Three different atoms in a one-dimensional trap

Atoms A, B and C of masses 1, 1 and 2 move on a continuous line, each in a harmonic trap with ħ = ω = 1. Pairs repel by gδ(x − x′), with g(AB) = 10, g(AC) = 1 and g(BC) = 10. E is the third level of even parity of the internal motion, without the centre of mass's ½.

Bounds are rounded outwards (lower ones down, upper ones up). Gaps come from the printed numbers.

In mass-scaled coordinates this is a plane oscillator, where a pair of reduced mass μ makes a δ line of strength γ = g√μ: 10√(1/2) = 7.0711 for AB, 1√(2/3) = 0.81650 for AC and 10√(2/3) = 8.1650 for BC. Each ordering fills a wedge of angle φ, with cos²φ = (1/2) × (2/3)/1² = 1/3 (54.736°) for BAC, cos²φ = (1/2) × (2/3)/1² = 1/3 (54.736°) for ABC and cos²φ = (2/3) × (2/3)/2² = 1/9 (70.529°) for ACB. Free levels are 1, 3, 3, 3, 5, 5, 5, 5, …, and hard cores on all three pairs give 1 + 180°/54.736° in ABC, so 3 ≤ E ≤ 4.289.

In the free states with (2, 0), (1, 1) and (0, 2) quanta along and across AB, √π V = 7.0711 × [[1, 0, 0], [0, 0, 0], [0, 0, 1/2]] + 0.81650 × [[1/3, 0, 1/3], [0, 2/3, 1/3], [1/3, 1/3, 1/2]] + 8.1650 × [[1/3, 0, 1/3], [0, 2/3, −1/3], [1/3, −1/3, 1/2]] ≈ [[10.065, 0, 2.994], [0, 5.988, −2.450], [2.994, −2.450, 8.026]], with eigenvalues 3.821, 7.709 and 12.549, so first order estimates 3 + 7.709/√π = 7.349, beyond even the hard-core value.

Weinstein weakens each line by letting it act on only n Hermite modes. With G their free resolvent, each negative eigenvalue of 1/γ + G(ε) is a level lifted above ε. Take ε = 3.39 and the mode exp(−x²/2), which leaves 2.89 for the motion across. On one line G = Γ(−1.195)/2Γ(−0.695) = −0.58769. Between lines √π G = Σⱼ C(2j, j) 4⁻ʲ cos²ʲφ/(2j + 1 − ε):
AB and AC: −1/2.39 − (1/6)/0.39 + (1/24)/1.61 + (5/432)/3.61 + (35/10368)/5.61 + …, so the whole series gives G = −0.46032
AB and BC: −1/2.39 − (1/6)/0.39 + (1/24)/1.61 + (5/432)/3.61 + (35/10368)/5.61 + …, so G = −0.46032
AC and BC: −1/2.39 − (1/18)/0.39 + (1/216)/1.61 + (5/11664)/3.61 + 4.17×10⁻⁵/5.61 + …, so G = −0.31474.
On AB, AC and BC, 1/γ + G = [[0.14142 − 0.58769, −0.46032, −0.46032], [−0.46032, 1.22474 − 0.58769, −0.31474], [−0.46032, −0.31474, 0.12247 − 0.58769]], with eigenvalues −1.09, −0.0074 and 0.823. Of four free levels under 3.39, two can stay, so E ≥ 3.39. At 3.44, [[−0.354, −0.428, −0.428], [−0.428, 0.730, −0.301], [−0.428, −0.301, −0.373]] lifts one of four, too few.

Rayleigh–Ritz with polynomials in each wedge's polar coordinates gives upper bounds. Gaps are relative to the shift from 3, about 1.03.
n | trial functions | lower | upper | gap | time
1 | hard cores | 3.39 | 4.29 | 87% | 0.12 s
2 | 19 | 4.02 | 4.14 | 12% | 0.13 s
4 | 61 | 4.027989 | 4.028077 | 0.0085% | 0.16 s
8 | 127 | 4.028044 | 4.028063 | 0.0018% | 0.24 s
16 | 271 | 4.0280564 | 4.0280622 | 0.00056% | 0.47 s
32 | 433 | 4.0280601 | 4.0280622 | 0.00020% | 1.2 s
So 4.0280601 ≤ E ≤ 4.0280622. Eight modes give 3.934 without AB (whose trial ⟨V⟩ is 0.091), 4.004 without AC (whose trial ⟨V⟩ is 0.021) and 3.829 without BC (whose trial ⟨V⟩ is 0.133).

The same methods enclose the other low levels of this symmetry.
level | free | bounds (lower at n = 8) | all cores hard
lowest | 1 | [2.7393, 2.7405] | 1 + 180°/70.529° ≈ 3.552 in ACB
second | 3 | [3.808311, 3.808333] | 1 + 180°/54.736° ≈ 4.289 in BAC
fourth | 3 | [4.6619, 4.6656] | 3 + 180°/70.529° ≈ 5.552 in ACB
fifth | 5 | [5.416184, 5.416195] | 1 + 360°/70.529° ≈ 6.104 in ACB
sixth | 5 | [5.780161, 5.780227] | 3 + 180°/54.736° ≈ 6.289 in BAC

Scaling all couplings:
g(AB), g(AC), g(BC) | lower at n = 16 | upper
1, 0.1, 1 | 3.3199267 | 3.3199276
5, 0.5, 5 | 3.812270 | 3.812292
20, 2, 20 | 4.1556834 | 4.1556840
100, 10, 100 | 4.2619566 | 4.2619571